The hyperfine ground state of a colour centre with 12 nuclei

A spin 3/2, S₁, has H = Σ A S₁·I (model values, MHz) with 1 × ¹⁴N (I = 1, A = 40), 2 × ¹³C (I = 1/2, A = 20), 2 × ¹³C (I = 1/2, A = 12), 3 × ¹³C (I = 1/2, A = 8), 3 × ¹³C (I = 1/2, A = −24) and 1 × ¹³C (I = 1/2, A = −30). Bound the lowest energy E₀.

Bounds are rounded outwards (lower ones down, upper ones up), term by term in the sums for δ and for the coupled state. Errors come from the printed bounds.

E₀ is at least the sum of the minima of H's parts, and for spins a ≤ b a dot product lies between −a(b+1) and ab. Nucleus by nucleus, E₀ ≥ −40×1×(3/2 + 1) − 2×20×(1/2)×(3/2 + 1) − 2×12×(1/2)×(3/2 + 1) − 3×8×(1/2)×(3/2 + 1) − 3×24×(3/2)×(1/2) − 30×(3/2)×(1/2) = −286.5.

Call the groups' total spins S₂ to S₇. A star of bonds has no sign problem, so by Perron–Frobenius the ground state has each at its largest size, K = 1 for S₂, 2×1/2 = 1 for S₃, 2×1/2 = 1 for S₄, 3×1/2 = 3/2 for S₅, 3×1/2 = 3/2 for S₆ and 1/2 for S₇. Lieb–Mattis gives its total spin, S = |1 + 1 + 1 + 3/2 − 3/2 − 1/2 − 3/2| = 1. The collinear state gives E₀ ≤ −(3/2)×(40×1 + 20×1 + 12×1 + 8×3/2 + 24×3/2 + 30×1/2) = −202.5, and group by group E₀ ≥ −40×1×(3/2 + 1) − 20×1×(3/2 + 1) − 12×1×(3/2 + 1) − 8×(3/2)×(3/2 + 1) − 24×(3/2)×(3/2) − 30×(3/2)×(1/2) = −286.5.

Slice the couplings into nested layers, each with one coupling to a sum of spins S(…):
  20 S₁·S₂ ≥ −20×1×(3/2 + 1) = −50
  8 S₁·S(2,3) ≥ −8×(3/2)×(2 + 1) = −36
  4 S₁·S(2,3,4) ≥ −4×(3/2)×(3 + 1) = −24
  8 S₁·S(2,3,4,5) ≥ −8×(3/2)×(9/2 + 1) = −66
  −24 S₁·S₆ ≥ −24×(3/2)×(3/2) = −54
  −30 S₁·S₇ ≥ −30×(3/2)×(1/2) = −22.5
So E₀ ≥ −252.5.

The negative couplings give at least −76.5, and the positive ones can be treated better. Split S₁ into 3 spins 1/2, and minimize each alone. For spin 1/2 and A > 0 the ground state has every group up and the central spin down, mixed with single flip-flops. Its energy is −ΣAK/2 − δ, where the secular equation reads δ = Σ A²K/(2ΣAK + 2δ − A). Here 2ΣAK = 168 and A²K = 40²×1 = 1600, 20²×1 = 400, 12²×1 = 144, 8²×3/2 = 96. The right side falls with δ, so upper and lower bounds alternate, starting from half the largest A:
  δ ≤ 20 gives δ ≥ 1600/168 + 400/188 + 144/196 + 96/200 ≥ 9.52 + 2.12 + 0.73 + 0.48 = 12.85
  δ ≥ 12.85 gives δ ≤ 1600/153.7 + 400/173.7 + 144/181.7 + 96/185.7 ≤ 10.41 + 2.31 + 0.8 + 0.52 = 14.04
  δ ≤ 14.04 gives δ ≥ 1600/156.08 + 400/176.08 + 144/184.08 + 96/188.08 ≥ 10.251 + 2.271 + 0.782 + 0.51 = 13.814
  δ ≥ 13.814 gives δ ≤ 1600/155.628 + 400/175.628 + 144/183.628 + 96/187.628 ≤ 10.281 + 2.278 + 0.785 + 0.512 = 13.856
So E₀ ≥ −76.5 − 3×(168/4 + 13.856) = −244.068.

From above, couple spins of sizes a and b to c (a ⊗ b → c), step by step. In a coupled state Sᵢ acts as gᵢS(X) (projection theorem), with g = 1 at first. Joining X to Y adds the energy G times the product S(X)·S(Y), where G = Σ A gᵢgⱼ over the bonds between them:
  Align S(1,6,7) to 7/2: g = 1/7 for spin 1/2 and 3/7 for spin 3/2, inner bonds −24×2.25 − 30×0.75 = −76.5.
  Align S(3,4,5) to 7/2: g = 2/7 for spin 1 and 3/7 for spin 3/2.
  S(1,6,7) with S₂, 7/2 ⊗ 1 → 5/2: product (8.75 − 15.75 − 2)/2 = −4.5, G = 40×(3/7) = 120/7, energy −540/7; g scales by (15.75 − 4.5)/8.75 = 9/7 and −2/7.
  S(1,2,6,7) with S(3,4,5), 5/2 ⊗ 7/2 → 1: product (2 − 8.75 − 15.75)/2 = −11.25, G = 20×(2/7)×(27/49) + 12×(2/7)×(27/49) + 8×(3/7)×(27/49) = 2376/343, energy < −77.93.
So E₀ ≤ −76.5 − 540/7 − 77.93 < −231.57, with S = 1.

Diagonalizing 507 states certifies −236.10 ≤ E₀ ≤ −236.09 MHz. Measured from the upper end, and relative to the 33.59 that it gains below the collinear state, the errors are 150% for nuclei, 150% for groups, 49% for layers, 24% for δ and 13% for the coupled state. At total Sᶻ = 1, ⟨Sᶻ⟩ ≈ −0.682 for S₁, 0.457 for S₂, 0.533 for S₃, 0.613 for S₄, 1.051 for S₅, −0.730 for S₆ and −0.242 for S₇.